Five particles with a power-law potential: the lowest level of each permutation symmetry

Five particles of equal mass move in the three-dimensional continuum at zero total momentum, with H = Σpᵢ²/2m + Σv(rᵢⱼ) over 10 pairs and v(r) = r^(3/2). Units are ħ = m = 1. Functions of their positions are sorted by Young diagrams, from the symmetric [5] to the antisymmetric [1,1,1,1,1]. Bound the bottom E of the spectrum for each diagram. Which orderings follow?

Bounds and ranges are rounded outwards (lower ends down, upper ends up). Gaps come from the printed numbers.

Pairs. At zero total momentum H is the sum over pairs of ap² + v with a = 2/5 (Hall–Post), so an even pair is above that operator's lowest even level, and an odd pair above its lowest odd one. These are at least 1.828 and 2.870. On average, even pairs outnumber odd ones by the diagram's content, Σ(column − row).
Stars. H is also half the sum, over each choice of a central particle, of the others moving independently around it in ap² + v with a = 1/4 (Lévy-Leblond). They must fill its levels as if each column of the diagram were one kind of fermion. Let Fₙ be the sum of the lowest n states; labels such as 1p count the levels within a partial wave. A column of length n then contributes [(5 − n)Fₙ + nFₙ₋₁]/2. The lowest states are at or above 1.494 (1s) and 2.346 (1p ×3).
diagram | content | even, odd pairs | pairs: E ≥
[5] | 10 | 10, 0 | 18.28
[4,1] | 5 | 7.5, 2.5 | 20.88
[3,2] | 2 | 6, 4 | 22.44
[3,1,1] | 0 | 5, 5 | 23.49
[2,2,1] | −2 | 4, 6 | 24.53
[2,1,1,1] | −5 | 2.5, 7.5 | 26.09
[1,1,1,1,1] | −10 | 0, 10 | 28.70
Stars beat pairs for none of these; for [1,1,1,1,1] they give 2.5 F₄ ≥ 21.33.

Upper bounds come from one determinant for each column, a product that has exactly that symmetry because the columns fill nested sets of oscillator orbitals, the lowest being exp(−r²/2s), filled in the order x, y, z, xx, xy, xz, yy, …. With Q quanta, their internal kinetic energy is (Q + 6)/2s, and their potential energy is a sum of Talmi integrals Iₖ, the means of v in the densities r²ᵏ exp(−r²/2s). As v is concave in r², any tangent α + λr² lies above it, and that solvable problem bounds E from the same side (envelope theory). The gap to the best lower bound is relative to the trial state's kinetic energy.
diagram | Q | ⟨V⟩ | s | E ≤ | envelope: E ≤ | gap
[5] | 0 | 10I₀ | 0.382 | 18.31 | 18.93 | 0.38%
[4,1] | 1 | (15/2)I₀ + (5/2)I₁ | 0.391 | 20.92 | 21.60 | 0.45%
[3,2] | 2 | (23/4)I₀ + (7/2)I₁ + (3/4)I₂ | 0.398 | 23.48 | 24.22 | 10%
[3,1,1] | 2 | 5I₀ + 5I₁ | 0.397 | 23.52 | 24.22 | 0.30%
[2,2,1] | 3 | (7/2)I₀ + (11/2)I₁ + I₂ | 0.403 | 26.07 | 26.79 | 14%
[2,1,1,1] | 3 | (5/2)I₀ + (15/2)I₁ | 0.402 | 26.12 | 26.79 | 0.27%
[1,1,1,1,1] | 5 | (81/8)I₁ − (11/4)I₂ + (21/8)I₃ | 0.413 | 31.09 | 31.82 | 18%

What follows. The bounds order 21 of the 21 pairs of diagrams, through chains of these steps: [5] is below [4,1]; [4,1] is below [3,2]; [3,2] is below [3,1,1]; [3,1,1] is below [2,2,1]; [2,2,1] is below [2,1,1,1]; [2,1,1,1] is below [1,1,1,1,1]. The step from [5] to [4,1] costs between 2.570 and 2.640.